Four electrons on a ring with a sideways force

Four electrons (ħ = m = 1) move in the continuum on a ring of circumference 6, with −3 ≤ x ≤ 3, in the potential v(x) = −0.2 cos(πx/3). They have the softened Coulomb repulsion w(r) = 1/√(r² + 1) along the chord r = (6/π)|sin(πΔx/6)|. E is the lowest singlet without flux. What does a flux Φ of half a quantum do?

Bounds, including those on w and one-electron levels, are rounded outwards (lower ones down, upper ones up). Gaps come from the printed numbers.

The lowest one-electron levels are:
Φ | orbital | free wavenumber | energy to first order in v | certified at least
0 | 1 | 0 | 0 + 0 | −0.035
0 | 2, 3 | ±(1/3)π | 0.548 + 0 ± 0 | 0.542, 0.576
0 | 4, 5 | ±(2/3)π | 2.193 + 0 ± 0 | 2.195, 2.195
½ | 1, 2 | ±(1/6)π | 0.137 + 0 ± 0.100 | 0.028, 0.227
½ | 3, 4 | ±(1/2)π | 1.234 + 0 ± 0 | 1.237, 1.239
Dropping w gives E ≥ −2 × 0.035 + 2 × 0.542 = 1.014, and w ≥ w(6/π) ≥ 0.463 for each of six pairs raises that to 3.792.

A preliminary trial state gives E ≤ 4.74. Bazley's inequality w ≥ P[P(w + c)⁻¹P]⁻¹P − c holds for any projection P and shift c > 0. If P keeps the orbital products with energy under the cutoff 4.74 + 6c, all others stay at or above 4.74, and a finite matrix gives the bound. Projected singly, the pairs in the orbitals (1,1,2,2), even or odd under exchange, would trade means for harmonic means:
pair | number | ⟨w⟩ | 1/⟨1/(w + 0.1)⟩ − 0.1
(1,1) even | 1 | 0.683 | 0.643
(1,2) odd | 3 | 0.660 − 0.117 ≈ 0.543 | 0.531
(1,2) even | 1 | 0.660 + 0.117 ≈ 0.777 | 0.745
(2,2) even | 1 | 0.674 | 0.625
First order is about 1.014 + 0.683 + 3 × 0.543 + 0.777 + 0.674 ≈ 4.777. The cutoff 5.34 keeps 33 singlets and gives 4.723. The best trial state's main configurations in the first eight orbitals have these uncertified weights.
orbitals | energy | in that matrix's lowest state | in the best trial state
(1,1,2,2) | −2 × 0.035 + 2 × 0.542 = 1.014 | 0.8601 | 0.8619
(1,1,3,3) | −2 × 0.035 + 2 × 0.576 = 1.082 | 0.1159 | 0.1131
(1,2,2,3) | −0.035 + 2 × 0.542 + 0.576 = 1.625 | 0.0153 | 0.0156
(1,2,3,4) | −0.035 + 0.542 + 0.576 + 2.195 = 3.278 | 0.0043 | 0.0044
(1,1,2,4) | −2 × 0.035 + 0.542 + 2.195 = 2.667 | 0.0021 | 0.0022
(2,2,3,3) | 2 × 0.542 + 2 × 0.576 = 2.236 | 0.0015 | 0.0016
(1,2,2,5) | −0.035 + 2 × 0.542 + 2.195 = 3.244 | 0.0004 | 0.0004
all others | – | 0.0004 | 0.0008

Rayleigh–Ritz gives upper bounds, and gaps are relative to w's effect, 3.72.
c | cutoff | states | lower | upper | gap | time
0.1 | 5.34 | 33 | 4.7235 | 4.7334 | 0.27% | 60 ms
0.7 | 8.94 | 102 | 4.73099 | 4.73161 | 0.017% | 60 ms
1.5 | 13.74 | 247 | 4.73140 | 4.73155 | 0.0040% | 0.15 s
3 | 22.74 | 683 | 4.7315128 | 4.7315220 | 0.00025% | 0.56 s
So 4.7315128 ≤ E ≤ 4.7315220. The trial state has ⟨Σw⟩ ≈ 3.68 and largest natural occupations 1.990, 1.768, 0.236, 0.006.

The same method encloses the other states.
state | bound without w | main orbitals and weight | lower | upper | minus E
lowest triplet at Φ = 0 | 1.048 | (1,1,2,3), 99% | 4.704218 | 4.704229 | [−0.0273040, −0.0272838]
lowest quintet at Φ = 0 | 3.278 | (1,2,3,4), over 99% | 6.772926 | 6.772939 | [2.0414040, 2.0414262]
lowest singlet at Φ = ½ | 0.510 | (1,1,2,2), 99% | 4.1972285 | 4.1972295 | [−0.5342935, −0.5342833]
lowest triplet at Φ = ½ | 1.520 | (1,1,2,4), 99% | 5.184374 | 5.184386 | [0.4528520, 0.4528732]
lowest quintet at Φ = ½ | 2.731 | (1,2,3,4), over 99% | 6.225118 | 6.225131 | [1.4935960, 1.4936182]
The flux lowers the ground state by between 0.5069885 and 0.5070005. The ground state is a triplet at Φ = 0 and a singlet at Φ = ½.

Other repulsions give:
w | ground state at Φ = 0 | at Φ = ½ | shift
0.1/√(r² + 1) | singlet [1.39111, 1.39113] | singlet [0.88244, 0.88245] | [−0.50869, −0.50866]
0.25/√(r² + 1) | singlet [1.95273, 1.95274] | singlet [1.43748, 1.43749] | [−0.51526, −0.51524]
0.5/√(r² + 1) | triplet [2.88156, 2.88159] | singlet [2.36008, 2.36010] | [−0.52151, −0.52146]
1.5/√(r² + 1) | triplet [6.51897, 6.51901] | singlet [6.02529, 6.02533] | [−0.49372, −0.49364]